Bounds on the magnetization curve of the mixed-spin (1/2, 1) Heisenberg antiferromagnet on the Shastry–Sutherland lattice with centred triangles, J = (1/4, 1/2, 1, 1/3)

Spins 1/2 (A sites) and 1 (B sites) sit on the infinite Shastry–Sutherland lattice with centred triangles. Its 2D cell has eight sites (A1 to A4, B1 to B4), and A2(0,−1) is A2 shifted by (0,−1) cells. Each cell's 22 bonds form four symmetry classes:
class 1, J₁ = 1/4: A1–A2, A1–A2(0,−1), A1–A3, A1–A3(1,0), A2–A4, A2–A4(1,0), A3–A4, A3–A4(0,−1) (making a connected net)
class 2, J₂ = 1/2: A1–A4, A2–A3(1,1) (making dimers)
class 3, J₃ = 1: A1–B3, A2–B1, A3–B2, A4–B4 (spokes, making dimers)
class 4, J₄ = 1/3: A1–B1, A1–B2, A2–B3(0,1), A2–B4(1,0), A3–B3(−1,0), A3–B4(0,−1), A4–B1, A4–B2 (spokes, making squares)
H = Σ J Sᵢ·Sⱼ − h Σ Sᶻᵢ counts each bond once, with ħ = 1. Bound the ground-state energy per site e at every h ≥ 0, and the field h* at which all spins become polarized.

Decimal bounds and ranges are rounded outwards (lower ends down, upper ends up), the cone's coefficient of sin²θ up and its highest h down. Gaps and the trial energy's size come from the rounded bounds.

Let c₁, c₂, c₃, c₄ be the mean of ⟨S·S⟩ over each class, and m that of ⟨Sᶻ⟩, which by site letter is m = (1/2)m(A) + (1/2)m(B). Then e = (1/4)c₁ + (1/8)c₂ + (1/2)c₃ + (1/3)c₄ − hm. A piece with total spin T has Tᶻ ≤ T, so any rising line under its levels, plotted against T, is an operator inequality in Tᶻ. Averaged over the piece's symmetry copies, it holds for these means in any state. S₁, S₂, … are a piece's spins as listed, and a sum of spins shares its letter with its quantum number.

The bond A1–A2 has levels −3/4, 1/4 at T = 0, 1, so c₁ ≥ max[−3/4, 2m(A) − 3/4].
The bond A1–A4 likewise gives c₂ ≥ max[−3/4, 2m(A) − 3/4].
The bond A1–B3 has levels −1, 1/2 at T = 1/2, 3/2, so c₃ ≥ max[−1, (3/2)m(A) + (3/2)m(B) − 7/4].
The bond A1–B1 likewise gives c₄ ≥ max[−1, (3/2)m(A) + (3/2)m(B) − 7/4].
(a) On the tetrahedron {A1, A2, A4, B1}, T = S₁+S₂+S₃+S₄ gives S₁·S₂ + S₁·S₃ + S₁·S₄ + S₂·S₃ + S₂·S₄ + S₃·S₄ = (1/2)T(T+1) − 17/8. Its lowest level for each T is −7/4, −1/4, 9/4 at T = 1/2, 3/2, 5/2, and Tᶻ averages to 3m(A) + m(B). So
  2c₁ + c₂ + c₃ + 2c₄ ≥ max[−7/4, (9/2)m(A) + (3/2)m(B) − 5/2, (15/2)m(A) + (5/2)m(B) − 4].
(b) On the two-arm star {A1, B1, B3}, K = S₂+S₃ and T = S₁+K give S₁·K = (1/2)T(T+1) − (1/2)K(K+1) − 3/8. Its lowest level for each T is −1, −3/2, 1 at T = 1/2, 3/2, 5/2, and Tᶻ averages to m(A) + 2m(B). So
  c₃ + c₄ ≥ max[−3/2, (5/2)m(A) + 5m(B) − 21/4].

Minimizing e under these, with c₁ ≤ 1/4, c₂ ≤ 1/4, c₃ ≤ 1/2, c₄ ≤ 1/2, |m(A)| ≤ 1/2 and |m(B)| ≤ 1, gives a broken line:
h | optimal c₁, c₂, c₃, c₄ | optimal m(A), m(B) | e ≥
0 to 7/8 | 0, 1/4, −1, −1/2 | 0, 1/2 | −61/96 − (1/4)h
7/8 to 11/8 | 1/8, 1/4, −3/4, −3/4 | −1/12, 3/4 | −9/16 − (1/3)h
11/8 to 23/12 | 1/4, −15/52, −17/26, −17/26 | −3/26, 11/13 | −647/1248 − (19/52)h
23/12 to 29/12 | −1/12, −3/4, −1/2, −1/6 | −1/6, 1 | −121/288 − (5/12)h
29/12 to 19/6 | −1/12, −5/12, 0, 1/6 | 1/6, 1 | −5/288 − (7/12)h
above 19/6 | 1/4, 1/4, 1/2, 1/2 | 1/2, 1 | 49/96 − (3/4)h
As e is concave in h, and its slope is at least −3/4, only the corners need proof, each by a positive combination of the inequalities. For example:
  h = 0: e = (7/24)c₃ + (1/8)(2c₁ + c₂ + c₃ + 2c₄) + (1/12)(c₃ + c₄) ≥ −7/24 − 7/32 − 1/8 = −61/96
  h = 23/12: e = (7/48)(2c₃ − 3m(A) − 3m(B)) + (1/18)(2c₁ + c₂ + c₃ + 2c₄) + (5/144)(4c₁ + 2c₂ + 2c₃ + 4c₄ − 9m(A) − 3m(B)) + (1/24)(2c₃ + 2c₄ − 5m(A) − 10m(B)) ≥ −49/96 − 7/72 − 25/144 − 7/16 = −39/32
  h = 19/6: e = (5/12)(−m(B)) + (7/48)(2c₃ − 3m(A) − 3m(B)) + (1/16)(4c₁ + 2c₂ + 2c₃ + 4c₄ − 15m(A) − 5m(B)) + (1/24)(2c₃ + 2c₄ − 5m(A) − 10m(B)) ≥ −5/12 − 49/96 − 1/2 − 7/16 = −179/96

Trial states give upper bounds. In the cone state the spins have azimuth 0° at A1, 30° at A2, 30° at A3, 60° at A4, 210° at B1, 210° at B2, 180° at B3, 240° at B4, advancing by 0° and 60° per cell along the axes, and one polar angle θ. So e ≤ −0.3245 sin²θ + (49/96) cos²θ − (3/4)h cos θ, which is least at cos θ ≈ 0.4491 h, up to 1.
State 1 has A1, A2, A3 and A4 down and the rest up: c₁ = 1/4, c₂ = 1/4, c₃ = −1/2, c₄ = −1/2 and m = 1/4, so e ≤ −31/96 − (1/4)h.
State 2 has each class-2 bond at its lowest level with T = Tᶻ = 0, and the other spins up: c₁ = 0, c₂ = −3/4, c₃ = 0, c₄ = 0 and m = 1/2, so e ≤ −3/32 − (1/2)h.
State 3 has all spins up: c₁ = 1/4, c₂ = 1/4, c₃ = 1/2, c₄ = 1/2 and m = 3/4, so e ≤ 49/96 − (3/4)h.

The pieces are added one at a time below. Gaps are relative to 0.324, the size of the trial energy at h = 0. The last column is what the inequalities allow once e is at most the trial energy, before that is rounded.
h | e ≥ from bonds | with (a) | with (b) | e ≤ | gap | m over its saturated value
0 | −1.115 | −0.657 | −0.636 | −0.324 (cone) | 96% | ≤ 0.61
0.5 | −1.240 | −0.782 | −0.761 | −0.447 (state 1) | 97% | ≤ 0.69
1 | −1.365 | −0.907 | −0.896 | −0.593 (state 2) | 94% | ≤ 0.79
1.5 | −1.490 | −1.073 | −1.067 | −0.843 (state 2) | 69% | 0.18 to 0.82
2 | −1.615 | −1.282 | −1.254 | −1.093 (state 2) | 50% | 0.30 to 0.89
2.5 | −1.740 | −1.490 | −1.476 | −1.364 (state 3) | 35% | 0.41 to 1.00
3 | −1.990 | −1.782 | −1.768 | −1.739 (state 3) | 9.0% | 0.71 to 1.00

Above h = 19/6 the lower bound equals the polarized state's energy, so h* ≤ 19/6. The cone is lower than that state up to h = 2.226. Small tilts εu, with u = 9, −4, 0, −8, 1, 0, −2, 2 on A1, A2, A3, A4, B1, B2, B3, B4 and reversed with each step along the first axis, do better. As Σ(uᵢ − uⱼ)² is 788, 305, 246 and 306 by class, they change a cell's energy by ε²/2 times hΣSᵢuᵢ² − ΣJSᵢSⱼ(uᵢ − uⱼ)² = (179/2)h − 2091/8, which is negative for h < 2091/716. So 2.920 ≤ h* ≤ 3.167.